Barta's rule for the spin-1/2 XXZ model on a graph of five sites and seven bonds

The bonds ⟨ij⟩ are 1–2, 1–3, 1–4, 2–3, 2–4, 3–4, 4–5. H = Σ J [SᵢˣSⱼˣ + SᵢʸSⱼʸ + Δ SᵢᶻSⱼᶻ], in the sector whose total Sᶻ is N below its maximum. Does Barta's rule, that E₀ ≥ min Hψ/ψ for positive ψ, apply to the lowest level E₀ of the sector named? Enclose that level.
  (a) N = 2; J = 4; Δ = 1; even under the site swap (1 2)
  (b) N = 2; J = 8 on 1–4, 2–4, 3–4 and 4 elsewhere; Δ = 1; even under the site swap (1 2)
  (c) N = 2; J = 4 on 4–5 and 16 elsewhere; Δ = −2; even under the site swap (1 2)

Bounds are rounded outwards (lower ones down, upper ones up). Percentages come from the rounded numbers as printed.

(a) The amplitudes (with their weights) are ψ₁ on ↓↓↑↑↑ (1), ψ₂ on ↓↑↓↑↑ (2), ψ₃ on ↓↑↑↓↑ (2), ψ₄ on ↓↑↑↑↓ (2), ψ₅ on ↑↑↓↓↑ (1), ψ₆ on ↑↑↓↑↓ (1), ψ₇ on ↑↑↑↓↓ (1). The weight w counts the configurations that share an amplitude, up to a sign. H is symmetric for the squared norm Σ wψ², and ⟨H⟩ = Σ wψ(Hψ)/Σ wψ². Now
  (Hψ)₁ = −ψ₁ + 4ψ₂ + 4ψ₃
  (Hψ)₂ = 2ψ₁ + ψ₂ + 2ψ₃ + 2ψ₅
  (Hψ)₃ = 2ψ₁ + 2ψ₂ − ψ₃ + 2ψ₄ + 2ψ₅
  (Hψ)₄ = 2ψ₃ + ψ₄ + 2ψ₆ + 2ψ₇
  (Hψ)₅ = 4ψ₂ + 4ψ₃ − 3ψ₅ + 2ψ₆
  (Hψ)₆ = 4ψ₄ + 2ψ₅ − ψ₆ + 2ψ₇
  (Hψ)₇ = 4ψ₄ + 2ψ₆ + ψ₇
The rule needs every off-diagonal element of H to be negative or zero. Around ψ₂ → ψ₁ → ψ₃ → ψ₂ the elements are 2, 4, 2. An odd number are positive, and changing the signs of amplitudes keeps the elements' product. So they cannot all be made negative, and the rule does not apply.

For an upper bound, ψ = (2, −1, −2, 1, 4, −2, 0) has Hψ = (−14, 7, 14, −7, −28, 14, 0) and ⟨H⟩ = (−28 − 14 − 56 − 14 − 112 − 28)/(4 + 2 + 8 + 2 + 16 + 4) = −7. Yet (1, 1, 1, 1, 1, 1, 1) goes to (7, 7, 7, 7, 7, 7, 7), from which the rule would give the false E₀ ≥ 7.

Making every off-diagonal element negative can only lower E₀, as replacing ψ by |ψ| shows, and then the rule holds. That matrix maps (8, 6, 8, 4, 12, 6, 3) to (−64, −50, −68, −30, −104, −52, −25), so E₀ ≥ −26/3 ≥ −8.6667. Completing squares keeps the signs:
  ⟨ψ|H + 7|ψ⟩ = (2/3)(3ψ₁ + 2ψ₂ + 2ψ₃)² + (1/2)(2ψ₄ + ψ₆ + 4ψ₇)² + (2/15)(10ψ₂ + ψ₃ + 3ψ₅)² + (2/35)(9ψ₃ + 7ψ₅ + 5ψ₆)² + (1/14)(4ψ₃ + 14ψ₄ + 3ψ₆)² + (24/7)(ψ₃ − ψ₆)² ≥ 0,
so E₀ ≥ −7. The bounds meet, so E₀ = −7.

(b) Now
  (Hψ)₁ = −2ψ₁ + 4ψ₂ + 8ψ₃
  (Hψ)₂ = 2ψ₁ + 4ψ₃ + 4ψ₅
  (Hψ)₃ = 4ψ₁ + 4ψ₂ − 2ψ₃ + 2ψ₄ + 2ψ₅
  (Hψ)₄ = 2ψ₃ + 2ψ₄ + 2ψ₆ + 4ψ₇
  (Hψ)₅ = 8ψ₂ + 4ψ₃ − 4ψ₅ + 2ψ₆
  (Hψ)₆ = 4ψ₄ + 2ψ₅ + 4ψ₇
  (Hψ)₇ = 8ψ₄ + 4ψ₆ − 2ψ₇
Around ψ₂ → ψ₁ → ψ₃ → ψ₂ the elements are 2, 8, 4, so again the rule does not apply.

For an upper bound, ψ = (6, −3, −4, 1, 8, −2, 0) has Hψ = (−56, 28, 38, −10, −76, 20, 0) and ⟨H⟩ = (−336 − 168 − 304 − 20 − 608 − 40)/(36 + 18 + 32 + 2 + 64 + 4) = −123/13 ≤ −9.4615. Yet (1, 1, 1, 1, 1, 1, 1) goes to (10, 10, 10, 10, 10, 10, 10), from which the rule would give the false E₀ ≥ 10.

With its off-diagonal elements made negative, H maps (10, 8, 9, 3, 12, 4, 4) to (−124, −104, −120, −36, −156, −52, −48), so E₀ ≥ −40/3 ≥ −13.3334. Better,
  ⟨ψ|H + 10|ψ⟩ = 2(2ψ₁ + ψ₂ + 2ψ₃)² + 2(2ψ₄ + ψ₆ + 2ψ₇)² + (ψ₃ + 4ψ₄)² + (1/2)(ψ₅ + 4ψ₆)² + (1/7)(4ψ₂ + 7ψ₃ + 4ψ₅)² + (5/126)(16ψ₂ + 9ψ₅)² + (50/9)ψ₂² ≥ 0,
so E₀ ≥ −10.

Hence −10 ≤ E₀ ≤ −9.4615, a gap of 9.9% of the trial energy's depth below the best unsymmetrized configuration (at −4). Numerically (uncertified) E₀ ≈ −9.4641, so the lower bound has over 99% of the slack.

(c) Now
  (Hψ)₁ = 14ψ₁ + 16ψ₂ + 16ψ₃
  (Hψ)₂ = 8ψ₁ + 22ψ₂ + 8ψ₃ + 8ψ₅
  (Hψ)₃ = 8ψ₁ + 8ψ₂ + 26ψ₃ + 2ψ₄ + 8ψ₅
  (Hψ)₄ = 2ψ₃ + 10ψ₄ + 8ψ₆ + 8ψ₇
  (Hψ)₅ = 16ψ₂ + 16ψ₃ + 18ψ₅ + 2ψ₆
  (Hψ)₆ = 16ψ₄ + 2ψ₅ + 2ψ₆ + 8ψ₇
  (Hψ)₇ = 16ψ₄ + 8ψ₆ − 2ψ₇
Around ψ₂ → ψ₁ → ψ₃ → ψ₂ the elements are 8, 16, 8, so again the rule does not apply.

For an upper bound, ψ = (0, 0, 0, −2, 0, −2, 7) has Hψ = (0, 0, −4, 20, −4, 20, −62) and ⟨H⟩ = (−80 − 40 − 434)/(8 + 4 + 49) = −554/61 ≤ −9.0819. Yet (1, 1, 3, 3, 3, 3, 2) goes to (78, 78, 124, 76, 124, 76, 68), from which the rule would give the false E₀ ≥ 76/3.

With its off-diagonal elements made negative, H maps (1, 1, 1, 5, 2, 8, 9) to (−18, −10, −16, −88, −12, −140, −162), so E₀ ≥ −18. Better,
  ⟨ψ|H + 10|ψ⟩ = 8(2ψ₄ + ψ₆ + ψ₇)² + 2(ψ₃ + 2ψ₄)² + (ψ₅ + 2ψ₆)² + (8/3)(3ψ₁ + 2ψ₂ + 2ψ₃)² + (8/15)(10ψ₂ + ψ₃ + 3ψ₅)² + (3/185)(24ψ₃ + 37ψ₅)² + (1830/37)ψ₃² ≥ 0,
so E₀ ≥ −10.

Hence −10 ≤ E₀ ≤ −9.0819, a gap of 13% of the trial energy's depth below the best unsymmetrized configuration (at −2). Numerically E₀ ≈ −9.1108, so the lower bound has 97% of the slack.